Limits on short-range order in an alloy on the triangular lattice

The infinite triangular lattice consists of the integer points (x, y), with metric R² = x² + xy + y². A fraction θ of the sites hold solute atoms (n = 1), and the rest host atoms (n = 0). Each symmetry class of pairs has a mean P = ⟨nᵢnⱼ⟩ and a Warren–Cowley parameter α = (P − θ²)/(θ − θ²).

class | R² | example | pairs per site
1 | 1 | (0,0) to (1,0) | 3
2 | 3 | (0,0) to (1,1) | 3
3 | 4 | (0,0) to (2,0) | 3

Bound α₃ from both sides, over all arrangements with (θ, α₁, α₂) = (1/2, −0.2, 0.1), (1/6, 0.15, 0.5), (1/2, 0.25, 0.2), (2/5, 0.6, 0.6), (1/5, −0.25, −0.1), (1/2, −0.1, −0.3), (1/6, −0.2, 0), (2/5, −0.25, −0.25) or (1/6, 0.15, −0.05).

An inequality that holds in every state of a small cluster can be averaged over all the cluster's symmetry images. That makes it a linear constraint on the moments (θ, P₁, P₂, P₃) in any configuration, periodic or not. Below, a, b, c, … are the values on a cluster's sites, in order, and brackets give the classes of their pairs. Coexisting domains of periodic structures attain any weighted mean of their moments.

For (1/2, −0.2, 0.1), P = (1 + α)/4.
On the equilateral triangle a (0,0), b (1,0), c (0,1) [all pairs in class 1], the integer N = a+b+c has ⟨N⟩ = 3θ and ⟨N²⟩ = 3θ + 6P₁, so (N−1)(N−2) ≥ 0 gives L₁ = 1 − 3θ + 3P₁ ≥ 0.
P₁ = (3θ + L₁ − 1)/3 ≥ 1/6, so α₁ ≥ −1/3. Let I be solute atoms only where y ≡ 0 mod 2 (2-site cell), with moments (1/2, 1/6, 1/6, 1/2). Pure I attains it.
On (0,0), (1,0) [in class 1], L₂ = ⟨b(1−a)⟩ = θ − P₁ ≥ 0.
P₁ = θ − L₂ ≤ 1/2, so α₁ ≤ 1. Let II be the pure host, with moments (0, 0, 0, 0). Let III be the pure solute, with moments (1, 1, 1, 1). The mixture (1/2) II + (1/2) III attains it.

Now fix α₁ = −0.2, so that P₁ = 1/5.
On the equilateral triangle a (2,0), b (0,1), c (1,2) [all pairs in class 2], (a+b+c−1)(a+b+c−2) ≥ 0 gives L₃ = 1 − 3θ + 3P₂ ≥ 0.
P₂ = (3θ + L₃ − 1)/3 ≥ 1/6, so α₂ ≥ −1/3. Let IV be solute atoms only where y ≡ 0, 1 mod 4 (4-site cell), with moments (1/2, 1/3, 1/6, 1/6). The mixture (4/5) I + (1/5) IV attains it.
On (0,0), (1,1) [in class 2], L₄ = ⟨b(1−a)⟩ = θ − P₂ ≥ 0.
P₂ = θ − L₄ ≤ 1/2, so α₂ ≤ 1. Let V be solute atoms only where x − y ≡ 0 mod 3 (3-site √3×√3 cell), with moments (1/3, 0, 1/3, 0). Let VI be host atoms only where x − y ≡ 0 mod 3 (3-site √3×√3 cell), with moments (2/3, 1/3, 2/3, 1/3). The mixture (1/10) II + (3/10) V + (3/5) VI attains it.

Now fix α₂ = 0.1, so that P₁ = 1/5 and P₂ = 11/40.
On (0,0), (2,0), (0,2) [all pairs in class 3], (a+b+c−1)(a+b+c−2) ≥ 0 gives L₅ = 1 − 3θ + 3P₃ ≥ 0.
P₃ = (3θ + L₅ − 1)/3 ≥ 1/6, so α₃ ≥ −1/3. Let VII be solute atoms only where x − y ≡ 0, 1 mod 4 (4-site cell), with moments (1/2, 1/6, 1/3, 1/6). Let VIII be solute atoms only where 2x − y ≡ 0, 1, 3, 6 mod 8 (8-site cell), with moments (1/2, 1/4, 1/6, 1/6). The mixture (1/40) V + (11/20) VII + (2/5) VIII + (1/40) VI attains it.
On (0,0), (2,0), (0,1) [ac in class 1; bc in 2; ab in 3], (a−b+c)(a−b+c−1) ≥ 0 gives L₆ = θ + P₁ − P₂ − P₃ ≥ 0.
P₃ = θ + P₁ − P₂ − L₆ ≤ 17/40, so α₃ ≤ 7/10. The mixture (1/80) II + (9/40) V + (27/40) I + (7/80) III attains it. These bounds on α₃ span 52% of a lone pair's range, −1 to 1.

For (1/6, 0.15, 0.5), P = (1 + 5α)/36, so P₁ = 7/144 and P₂ = 7/72.
On a (0,0), b (1,0), c (2,0), d (0,2) [ab, bc in 1; bd in 2; ac, ad, cd in 3], N = a−b+c+d has ⟨N⟩ = 2θ and ⟨N²⟩ = 4θ − 4P₁ − 2P₂ + 6P₃, so N(N−1) ≥ 0 gives L₇ = θ − 2P₁ − P₂ + 3P₃ ≥ 0.
P₃ = (2P₁ + P₂ + L₇ − θ)/3 ≥ 1/108, so α₃ ≥ −2/15. Let IX be solute atoms only at (0,0), (1,2), (0,3), (1,3), with periods (2,2), (−2,4) (12-site 2√3×2√3 cell), with moments (1/3, 5/36, 1/18, 0). Let X be solute atoms only where 2x − 3y ≡ 0, 1, 3, 5, 6, 8, 17 mod 19 (19-site √19×√19 cell), with moments (7/19, 4/19, 2/19, 1/19). The mixture (14/27) II + (2/9) V + (1/12) IX + (19/108) X attains it.
P₃ = θ + P₁ − P₂ − L₆ ≤ 17/144, so α₃ ≤ 13/20. The mixture (91/144) II + (7/48) V + (5/24) I + (1/72) III attains it. These bounds on α₃ span 65% of a lone pair's range, −1/5 to 1.

For (1/2, 0.25, 0.2), P = (1 + α)/4, so P₁ = 5/16 and P₂ = 3/10.
On a (0,0), b (1,0), c (2,0), d (0,1), e (0,2) [ab, ad, bc, bd, de in 1; be, cd in 2; ac, ae, ce in 3], N = a−b+c−d+e has ⟨N⟩ = θ and ⟨N²⟩ = 5θ − 6P₁ − 4P₂ + 6P₃, so N(N−1) ≥ 0 gives L₈ = 2θ − 3P₁ − 2P₂ + 3P₃ ≥ 0.
P₃ = (3P₁ + 2P₂ + L₈ − 2θ)/3 ≥ 43/240, so α₃ ≥ −17/60. Let XI be solute atoms only where x − y ≡ 0, 1, 2, 3 mod 8 (8-site cell), with moments (1/2, 1/3, 1/4, 1/6). The mixture (11/80) V + (4/5) XI + (1/40) VI + (3/80) III attains it.
On a (1,−1), b (0,0), c (2,0), d (0,1), e (1,1) [ab, bd, ce, de in 1; ac, ad, be, cd in 2; ae, bc in 3], N = a−b+c+d−e has ⟨N⟩ = θ and ⟨N²⟩ = 5θ − 8P₁ + 8P₂ − 4P₃, so N(N−1) ≥ 0 gives L₉ = θ − 2P₁ + 2P₂ − P₃ ≥ 0.
P₃ = θ − 2P₁ + 2P₂ − L₉ ≤ 19/40, so α₃ ≤ 9/10. The mixture (1/5) II + (21/40) I + (3/40) IV + (1/5) III attains it. These bounds on α₃ span 59% of a lone pair's range, −1 to 1.

For (2/5, 0.6, 0.6), P = (4 + 6α)/25, so P₁ = 38/125 and P₂ = 38/125.
P₃ = (3P₁ + 2P₂ + L₈ − 2θ)/3 ≥ 6/25, so α₃ ≥ 1/3. The mixture (43/125) II + (12/125) V + (48/125) XI + (22/125) III attains it.
P₃ = θ + P₁ − P₂ − L₆ ≤ 2/5, so α₃ ≤ 1. The mixture (57/125) II + (36/125) I + (32/125) III attains it. These bounds on α₃ span 40% of a lone pair's range, −2/3 to 1. They rule out α₃ = 0.

For (1/5, −0.25, −0.1), P = (1 + 4α)/25, so P₁ = 0 and P₂ = 3/125.
On the centred hexagon a (1,0), b (2,0), c (0,1), d (1,1), e (2,1), f (0,2), g (1,2) [ab, ac, ad, bd, be, cd, cf, de, df, dg, eg, fg in 1; ae, af, bc, bg, cg, ef in 2; ag, bf, ce in 3], N = a+b+c+d+e+f+g has ⟨N⟩ = 7θ and ⟨N²⟩ = 7θ + 24P₁ + 12P₂ + 6P₃, so (N−1)(N−2) ≥ 0 gives L₁₀ = 1 − 7θ + 12P₁ + 6P₂ + 3P₃ ≥ 0.
P₃ = (7θ + L₁₀ − 1 − 12P₁ − 6P₂)/3 ≥ 32/375, so α₃ ≥ 17/60. Let XII be solute atoms only where 2x − y ≡ 0 mod 7 (7-site √7×√7 cell), with moments (1/7, 0, 0, 0). Let XIII be solute atoms only at (0,0), with periods (2,0), (0,2) (4-site 2×2 cell), with moments (1/4, 0, 0, 1/4). Let XIV be solute atoms only where x − y ≡ 0 mod 4 (4-site cell), with moments (1/4, 0, 1/12, 1/12). The mixture (7/15) XII + (92/375) XIII + (36/125) XIV attains it.
P₃ = θ + P₁ − P₂ − L₆ ≤ 22/125, so α₃ ≤ 17/20. The mixture (28/125) II + (88/125) XIII + (9/125) V attains it. These bounds on α₃ span 45% of a lone pair's range, −1/4 to 1. They rule out α₃ = 0.

For (1/2, −0.1, −0.3), P = (1 + α)/4, so P₁ = 9/40 and P₂ = 7/40.
On the sites of L₁₀, N = a+b+c+d+e+f+g has ⟨N⟩ = 7θ and ⟨N²⟩ = 7θ + 24P₁ + 12P₂ + 6P₃, so (N−3)(N−4) ≥ 0 gives L₁₁ = 2 − 7θ + 4P₁ + 2P₂ + P₃ ≥ 0.
P₃ = 7θ + L₁₁ − 2 − 4P₁ − 2P₂ ≥ 1/4, so α₃ ≥ 0. The mixture (1/4) I + (1/20) VII + (7/10) VIII attains it.
P₃ = θ − 2P₁ + 2P₂ − L₉ ≤ 2/5, so α₃ ≤ 3/5. The mixture (1/80) II + (27/40) I + (3/10) IV + (1/80) III attains it. These bounds on α₃ span 30% of a lone pair's range, −1 to 1.

For (1/6, −0.2, 0), P = (1 + 5α)/36, so P₁ = 0 and P₂ = 1/36.
Trivially P₃ ≥ 0, so α₃ ≥ −1/5. Let XV be solute atoms only where x − y ≡ 0 mod 5 (5-site cell), with moments (1/5, 0, 1/15, 0). The mixture (7/12) XII + (5/12) XV attains it.
P₃ = θ + P₁ − P₂ − L₆ ≤ 5/36, so α₃ ≤ 4/5. The mixture (13/36) II + (5/9) XIII + (1/12) V attains it. These bounds on α₃ span 83% of a lone pair's range, −1/5 to 1.

For (2/5, −0.25, −0.25), P = (4 + 6α)/25, so P₁ = 1/10 and P₂ = 1/10.
On the sites of L₁₀, N = a+b+c+d+e+f+g has ⟨N⟩ = 7θ and ⟨N²⟩ = 7θ + 24P₁ + 12P₂ + 6P₃, so (N−2)(N−3) ≥ 0 gives L₁₂ = 3 − 14θ + 12P₁ + 6P₂ + 3P₃ ≥ 0.
P₃ = (14θ + L₁₂ − 3 − 12P₁ − 6P₂)/3 ≥ 4/15, so α₃ ≥ 4/9. Let XVI be solute atoms only where 4x − y ≡ 0, 2, 4, 7 mod 10 (10-site cell), with moments (2/5, 1/10, 1/10, 4/15). Pure XVI attains it.
P₃ = θ + P₁ − P₂ − L₆ ≤ 2/5, so α₃ ≤ 1. The mixture (2/5) XIII + (3/5) I attains it. These bounds on α₃ span 33% of a lone pair's range, −2/3 to 1. They rule out α₃ = 0.

For (1/6, 0.15, −0.05), P = (1 + 5α)/36, so P₁ = 7/144 and P₂ = 1/48.
Trivially P₃ ≥ 0, so α₃ ≥ −1/5. Let XVII be solute atoms only where 3x − y ≡ 0, 1, 4, 5 mod 14 (14-site cell), with moments (2/7, 5/42, 1/42, 0). The mixture (103/360) II + (49/180) XII + (49/120) XVII + (1/30) V attains it.
P₃ = θ − 2P₁ + 2P₂ − L₉ ≤ 1/9, so α₃ ≤ 3/5. Let XVIII be solute atoms only where y ≡ 0 mod 3 (3-site cell), with moments (1/3, 1/9, 0, 1/9). The mixture (23/48) II + (1/3) XIII + (1/16) XVIII + (1/8) IV attains it. These bounds on α₃ span 67% of a lone pair's range, −1/5 to 1.

The searches whose results were kept took 0.1 s, with candidate clusters and inequalities already listed.